Lowest level of a polyomino of 16 squares with attractive walls

· · · A B · ·
· · · · C D E
F G H I J K ·
L M N O P · ·

In the union of these 16 unit squares, a particle has the energy ∫|∇ψ|² + ∮αψ², so that ∂ψ/∂n + αψ = 0 on the boundary. Here α = −1.5 on every wall. Bound the lowest eigenvalue λ, in the continuum. Where is the coarse lower bound's slack?

Bounds are rounded outwards (lower ones down, upper ones up). Gaps come from the printed bounds.

A constant ψ gives λ ≤ (−1.5×24)/16 = −9/4. Along a straight run of squares, the energy per unit probability is at least the lowest level of an interval with the same length and end coefficients.

direction | runs | length | α at the ends | level ≥
along x | AB | 2 | −1.5, −1.5 | −2.631
along x | CDE | 3 | −1.5, −1.5 | −2.344
along x | FGHIJK | 6 | −1.5, −1.5 | −2.252
along x | LMNOP | 5 | −1.5, −1.5 | −2.255
along y | A, E | 1 | −1.5, −1.5 | −3.922
along y | BCJP | 4 | −1.5, −1.5 | −2.272
along y | DK, FL, GM, HN, IO | 2 | −1.5, −1.5 | −2.631

No square's two runs are cheaper than A's, so slicing gives λ ≥ −6.553.

From above, try a piecewise bilinear ψ with these corner values:

 ·  ·  · 20  5  6  ·  ·
 ·  ·  · 20  3  1  1  2
 0  0  0  0  0  0  0  2
 0  0  0  0  0  0  0  ·
 0  0  0  0  0  0  ·  ·

Summed over A to P, ∫|∇ψ|² = (1546 + 84 + 34 + 6 + 16 + 0 + 0 + 0 + 0 + 0 + 0 + 0 + 0 + 0 + 0 + 0)/6 = 281 and ∫ψ² = (5956 + 546 + 52 + 12 + 64 + 0 + 0 + 0 + 0 + 0 + 0 + 0 + 0 + 0 + 0 + 0)/36 = 1105/6. The integral of ψ² is 2363/3 where α = −1.5. So λ ≤ −5403/1105 ≤ −4.889.

Hersch's method gives each shared edge its own number p, and adds p∫ψ² over that edge to the energy on one side and −p∫ψ² on the other, which changes nothing in total. Each square then separates into intervals with these Robin coefficients at their ends (α at walls), and λ is at least the lowest square's level. The table gives each interval's two coefficients and its ground state, with rounded constants and coordinates measured within the square, and adds up the exact levels, each rounded down.

square | x ends: ground state | y ends: ground state | level ≥
A | (−1.5, 1.5): exp(−1.5x) | (−1.5, −1.5): cosh(1.98y − 0.99) | −2.250 − 3.922 = −6.172
B | (−1.5, −1.5): cosh(1.98x − 0.99) | (1.9, −1.5): sinh(1.48y + 1.0) | −3.922 − 2.194 = −6.116
C | (−1.5, 1.4): cosh(1.51(1−x) + 1.7) | (2.7, −1.9): sinh(1.88y + 0.86) | −2.267 − 3.552 = −5.819
D | (−1.4, −1.5): cosh(1.94x − 0.91) | (1, −1.5): cosh(1.53y + 0.78) | −3.763 − 2.341 = −6.104
E | (1.5, −1.5): exp(1.5x) | (−1.5, −1.5): cosh(1.98y − 0.99) | −2.250 − 3.922 = −6.172
F | (−1.5, −1.3): cosh(1.90(1−x) − 0.84) | (0.4, −1.5): cosh(1.58y + 0.26) | −3.620 − 2.491 = −6.111
G | (1.3, −1.9): cosh(1.92x + 0.83) | (0.9, −1.5): cosh(1.54y + 0.67) | −3.671 − 2.362 = −6.033
H | (1.9, −1.9): exp(1.9x) | (1.3, −1.5): cosh(1.51y + 1.3) | −3.610 − 2.284 = −5.894
I | (1.9, −2): cosh(2.00x + 1.8) | (2.3, −1.5): sinh(1.46y + 0.75) | −4.008 − 2.146 = −6.154
J | (2, 0.4): sin(1.30x + 0.57) | (1.4, −2.7): cosh(2.71y + 0.57) | 1.678 − 7.332 = −5.654
K | (−0.4, −1.5): cosh(1.68x − 0.24) | (−1.5, −1): cosh(1.81(1−y) − 0.62) | −2.822 − 3.272 = −6.094
L | (−1.5, −1): cosh(1.81(1−x) − 0.62) | (−1.5, −0.4): cosh(1.68(1−y) − 0.24) | −3.272 − 2.822 = −6.094
M | (1, −1.7): cosh(1.73x + 0.66) | (−1.5, −0.9): cosh(1.78(1−y) − 0.56) | −2.989 − 3.177 = −6.166
N | (1.7, −1.6): sinh(1.60x + 1.7) | (−1.5, −1.3): cosh(1.90(1−y) − 0.84) | −2.547 − 3.620 = −6.167
O | (1.6, −0.7): sinh(0.412x + 0.26) | (−1.5, −2.3): cosh(2.45y − 0.71) | −0.170 − 5.993 = −6.163
P | (0.7, −1.5): cosh(1.55x + 0.49) | (−1.5, −1.4): cosh(1.94(1−y) − 0.91) | −2.409 − 3.763 = −6.172

Hence λ ≥ −6.172, set by A, E and P. Subdividing tightens this. Each row below uses the optimal p on its grid for the lower bound, and Rayleigh–Ritz with piecewise biquadratic functions for the upper one. Graded parts grow as 1:3:5:… from both ends.

parts per side | numbers p | functions | lower | upper | gap/(−upper) | time
1 | 20 | 89 | −6.167 | −6.091 | 1.2% | 10 ms
2 equal | 104 | 305 | −6.137 | −6.113 | 0.39% | 20 ms
4 graded | 464 | 1121 | −6.1248 | −6.1183 | 0.11% | 60 ms
8 graded | 1952 | 4289 | −6.1209 | −6.1192 | 0.028% | 0.2 s
16 graded | 8000 | 16769 | −6.11977 | −6.11936 | 0.0067% | 1.2 s

With undivided squares, the best p makes all 16 levels equal, and their Lagrange multipliers act as probabilities. On the best trial state the 16 inequalities have a total slack of −6.11936 − (−6.167) ≈ 0.048. The shares, uncertified, are:

square | multiplier | trial probability | slack
A | 91.3% | 91.3% | 42.9%
B | 8.1% | 6.8% | 50.9%
E | 0.3% | 1.4% | 0.6%
C | 0.3% | 0.4% | 4.3%
D | <0.1% | 0.1% | 0.9%
the other eleven together | <0.1% | <0.1% | 0.4%